A particle in a wavy disc with the harmonics 1, 3 and 5

A hard wall follows (ρ cos t, ρ sin t), with ρ = 1 + 0.3 cos t − 0.05 cos 3t + 0.05 cos 5t. Bound the lowest eigenvalue λ of the continuum −∇² inside.

Bounds, including those on the sums u and v, are rounded outwards (lower ones down, upper ones up). Percentages come from the printed bounds.

The area is 1.0475π, so Faber–Krahn gives λ ≥ 5.520. In polar coordinates, these two sums solve −∇²ψ = k²ψ exactly, for k = 2.35 and 2.4:

u = J₀(2.35r) + 0.75 J₁(2.35r) cos θ + 0.13 J₂(2.35r) cos 2θ − 0.31 J₃(2.35r) cos 3θ − 0.53 J₄(2.35r) cos 4θ + 7.3 J₅(2.35r) cos 5θ − 27 J₆(2.35r) cos 6θ + 84 J₇(2.35r) cos 7θ − 140 J₈(2.35r) cos 8θ
v = J₀(2.4r) + 0.78 J₁(2.4r) cos θ + 0.16 J₂(2.4r) cos 2θ − 0.35 J₃(2.4r) cos 3θ − 0.4 J₄(2.4r) cos 4θ + 6.5 J₅(2.4r) cos 5θ − 24 J₆(2.4r) cos 6θ + 75 J₇(2.4r) cos 7θ − 130 J₈(2.4r) cos 8θ

Along the part of the wall that symmetry doesn't repeat, with each term rounded to three decimals and left out if that gives zero:

t | r | u on the wall | v on the wall
0° | 1.300 | −0.278 + 0.239 + 0.063 − 0.099 − 0.074 + 0.339 − 0.339 + 0.240 − 0.079 = 0.012 | −0.298 + 0.229 + 0.078 − 0.115 − 0.059 + 0.329 − 0.337 + 0.246 − 0.086 = −0.013
15° | 1.267 | −0.253 + 0.251 + 0.055 − 0.067 − 0.034 + 0.079 − 0.053 + 0.033 = 0.011 | −0.274 + 0.244 + 0.067 − 0.078 − 0.028 + 0.077 − 0.054 + 0.036 = −0.010
30° | 1.217 | −0.209 + 0.253 + 0.031 + 0.030 − 0.222 + 0.238 − 0.136 + 0.024 = 0.009 | −0.232 + 0.249 + 0.039 + 0.024 − 0.216 + 0.236 − 0.139 + 0.026 = −0.013
45° | 1.212 | −0.205 + 0.209 + 0.062 + 0.060 − 0.178 + 0.108 − 0.047 = 0.009 | −0.228 + 0.205 + 0.072 + 0.048 − 0.174 + 0.111 − 0.051 = −0.017
60° | 1.225 | −0.216 + 0.144 − 0.031 + 0.089 + 0.031 + 0.132 − 0.247 + 0.082 + 0.025 = 0.009 | −0.239 + 0.141 − 0.039 + 0.104 + 0.025 + 0.128 − 0.245 + 0.084 + 0.028 = −0.013
75° | 1.161 | −0.155 + 0.084 − 0.053 + 0.057 − 0.026 + 0.202 − 0.112 + 0.017 = 0.014 | −0.180 + 0.084 − 0.066 + 0.067 − 0.021 + 0.197 − 0.115 + 0.018 = −0.016
90° | 1.000 | 0.029 − 0.055 − 0.032 + 0.081 − 0.011 = 0.012 | 0.003 − 0.069 − 0.026 + 0.081 − 0.012 = −0.023
105° | 0.839 | 0.241 − 0.112 − 0.039 − 0.027 − 0.009 − 0.046 + 0.013 + 0.001 = 0.022 | 0.216 − 0.116 − 0.049 − 0.032 − 0.007 − 0.046 + 0.013 + 0.002 = −0.019
120° | 0.775 | 0.328 − 0.218 − 0.020 − 0.032 + 0.006 − 0.017 − 0.019 − 0.004 + 0.001 = 0.025 | 0.305 − 0.227 − 0.026 − 0.038 + 0.005 − 0.016 − 0.019 − 0.004 + 0.001 = −0.019
135° | 0.788 | 0.310 − 0.309 − 0.023 + 0.014 + 0.025 − 0.006 − 0.002 = 0.009 | 0.287 − 0.321 − 0.028 + 0.011 + 0.025 − 0.006 − 0.002 = −0.034
150° | 0.783 | 0.316 − 0.378 + 0.021 + 0.007 + 0.030 + 0.020 + 0.007 + 0.001 = 0.024 | 0.293 − 0.393 + 0.026 + 0.005 + 0.030 + 0.020 + 0.007 + 0.001 = −0.011
165° | 0.733 | 0.385 − 0.419 + 0.032 + 0.019 − 0.005 − 0.007 + 0.001 = 0.006 | 0.364 − 0.437 + 0.041 + 0.023 − 0.004 − 0.006 + 0.001 + 0.001 = −0.017
180° | 0.700 | 0.430 − 0.430 + 0.035 + 0.024 − 0.009 − 0.020 − 0.011 − 0.004 − 0.001 = 0.014 | 0.410 − 0.450 + 0.044 + 0.029 − 0.007 − 0.020 − 0.011 − 0.004 − 0.001 = −0.010

A fine grid with a bound on the second derivative proves u ≥ 0.0057 and v ≤ −0.0094 on the whole wall. As v(0) = 1, a nodal domain of v lies inside, so λ ≤ 2.4² = 5.76. If u were negative somewhere inside, that nodal domain would have the level 2.35², and so by Faber–Krahn an area of at least 1.047π. For r ≤ 0.05, |Jₘ(x)| ≤ (x/2)ᵐ/m! gives u ≥ J₀(0.1175) − 0.045 > 0. The remaining area 1.045π is too small. So u is positive, and by Barta λ ≥ 2.35² = 5.5225. Linear programs for the coefficients, which must leave a margin for the gaps in the grid, give:

highest order | lower | upper | gap/upper | time
0 | 3.4 | 11.9 | 71% | 0.1 s
1 | 4.89 | 6.40 | 24% | 0.2 s
2 | 5.00 | 6.31 | 21% | 0.3 s
4 | 5.32 | 5.88 | 9.5% | 0.3 s
7 | 5.51 | 5.76 | 4.3% | 0.5 s
11 | 5.594 | 5.665 | 1.3% | 0.8 s
17 | 5.612 | 5.648 | 0.64% | 1.7 s

The best lower bound, 5.612, beats Faber–Krahn by 1.7%.